Lower bounds from smaller clusters, for charges (−3, +1, +3, −1) of masses (10, 1.5, 1, 1)

Four point charges move in continuous three-dimensional space, with H = Σ pᵢ²/2mᵢ + Σᵢ<ⱼ qᵢqⱼ/rᵢⱼ and ħ = 1. Particles 1 to 4 have charges −3, +1, +3, −1 and masses 10, 1.5, 1, 1. E is the bottom of the spectrum, at zero total momentum. Labels such as 12 name groups of particles. Bound E by splitting H.

Bounds are rounded outwards (lower ones down, upper ones up). Gaps, and percentages of them, come from the printed numbers.

If H is split into pieces, E is at least the sum of their ground energies. An attraction −g/r with kinetic energy νk²/2, where the momentum k is conjugate to the separation, has the ground energy −g²/(2ν). An isolated pair has ν = 1/mᵢ + 1/mⱼ:
attracting pairs | g | ν | energy alone
12 | 3 | 23/30 | −5.870
13 | 9 | 1.1 | −36.82
24 | 1 | 5/3 | −0.3
34 | 3 | 2 | −2.25

Drop the repulsions (14, 23) and divide each particle's kinetic energy equally among its attractions. Rounded down, the pairs get ν₁₂ = 0.3833; ν₁₃ = 0.55; ν₂₄ = 5/6; ν₃₄ = 1, so E ≥ −½[9/0.3833 + 81/0.55 + 1/(5/6) + 9/1] ≥ −90.48. Better, particle 1 gives all to 13; 2 gives all to 12; 3 gives all to 13; 4 gives 0.25 to 24 and 0.75 to 34. Then ν₁₂ = 2/3; ν₁₃ = 1.1; ν₂₄ = 0.25; ν₃₄ = 0.75, and E ≥ −½[9/(2/3) + 81/1.1 + 1/0.25 + 9/0.75] ≥ −51.57.

At zero total momentum p₁ can be eliminated, and any combination Σcₙpₙ with cⱼ − cᵢ = 1 (and c₁ = 0) is conjugate to the separation of i and j. A semidefinite program picks
k₁₂ = p₂ + 0.022p₃ + 0.154p₄, ν₁₂ = 0.716
k₁₃ = 0.084p₂ + p₃ + 0.173p₄, ν₁₃ = 1.089
k₂₄ = −0.312p₂ + 0.008p₃ + 0.688p₄, ν₂₄ = 0.393
k₃₄ = 0.061p₂ − 0.097p₃ + 0.903p₄, ν₃₄ = 1.059
To three decimals, Σνk² is 0.766p₂² + 1.099p₃² + 1.099p₄² + 0.2p₂·p₃ + 0.2p₂·p₄ + 0.2p₃·p₄, and twice the kinetic energy is 0.767p₂² + 1.1p₃² + 1.1p₄² + 0.2p₂·p₃ + 0.2p₂·p₄ + 0.2p₃·p₄. Unrounded, the latter minus the former is positive semidefinite. So E ≥ −½[9/0.716 + 81/1.089 + 1/0.393 + 9/1.059] ≥ −49.00.

A triple can also keep part of a repulsion. Each takes a positive part of the kinetic form, which fixes its three ν (rounded here, with their shares of the isolated values; the rest of each is spent in triples that lack that pair). Its energy is at least inf (hφ)/φ for its Hamiltonian h and any φ > 0 (Barta). Here log φ is a polynomial of 255 terms in compactified distances, and Bernstein expansions verify the infimum. With optimized shares:
123: potential −2.94/r₁₂ − 4.32/r₁₃ + 2.91/r₂₃, with ν₁₂ = 0.4185 (55%), ν₁₃ = 0.5280 (48%), ν₂₃ = 0.6447 (39%). Its pair 13 alone would have −17.67, and the triple is above −17.724.
124: potential −0.06/r₁₂ − 0.44/r₂₄ + 0.09/r₁₄, with ν₁₂ = 0.1676 (22%), ν₂₄ = 0.7333 (44%), ν₁₄ = 0.2149 (20%). Its pair 24 alone would have −0.132, and the triple is above −0.133.
134: potential −4.68/r₁₃ − 2.91/r₃₄ + 2.91/r₁₄, with ν₁₃ = 0.5720 (52%), ν₃₄ = 0.7366 (37%), ν₁₄ = 0.0628 (5.7%). Its pair 13 alone would have −19.15, and the triple is above −19.180.
234: potential −0.56/r₂₄ − 0.09/r₃₄ + 0.09/r₂₃, with ν₂₄ = 0.9333 (56%), ν₃₄ = 0.4037 (20%), ν₂₃ = 0.1177 (7.1%). Its pair 24 alone would have −0.168, and the triple is above −0.169.
So E ≥ −17.724 − 0.133 − 19.180 − 0.169 ≥ −37.21.

From above, the separately calculated fragments 13 + 24 give E ≤ −37.11, which 200 correlated Gaussians don't improve. Relative to that energy:
pieces | E ≥ | gap | seconds
pairs, equal shares | −90.48 | 144% | –
pairs, tuned shares | −51.57 | 39% | –
pairs, mixed momenta | −49.00 | 32% | 0.04
triples | −37.21 | 0.27% | 67
Thus −37.21 ≤ E ≤ −37.11, from the row for triples. Triples close 99% of the gap that pairs leave.

The rest is uncertified. The triples' own trial energies add up to −37.12, so up to about 90% of their gap comes from bounding them, and the rest from the splitting. With the repulsions dropped, the best triples would give about −48.6. The last column is the loss, relative to |E|, of the best splitting without that triple and its copies.
triple | loss without it
123 | 16%
124 | under 0.5%
134 | 10%
234 | under 0.5%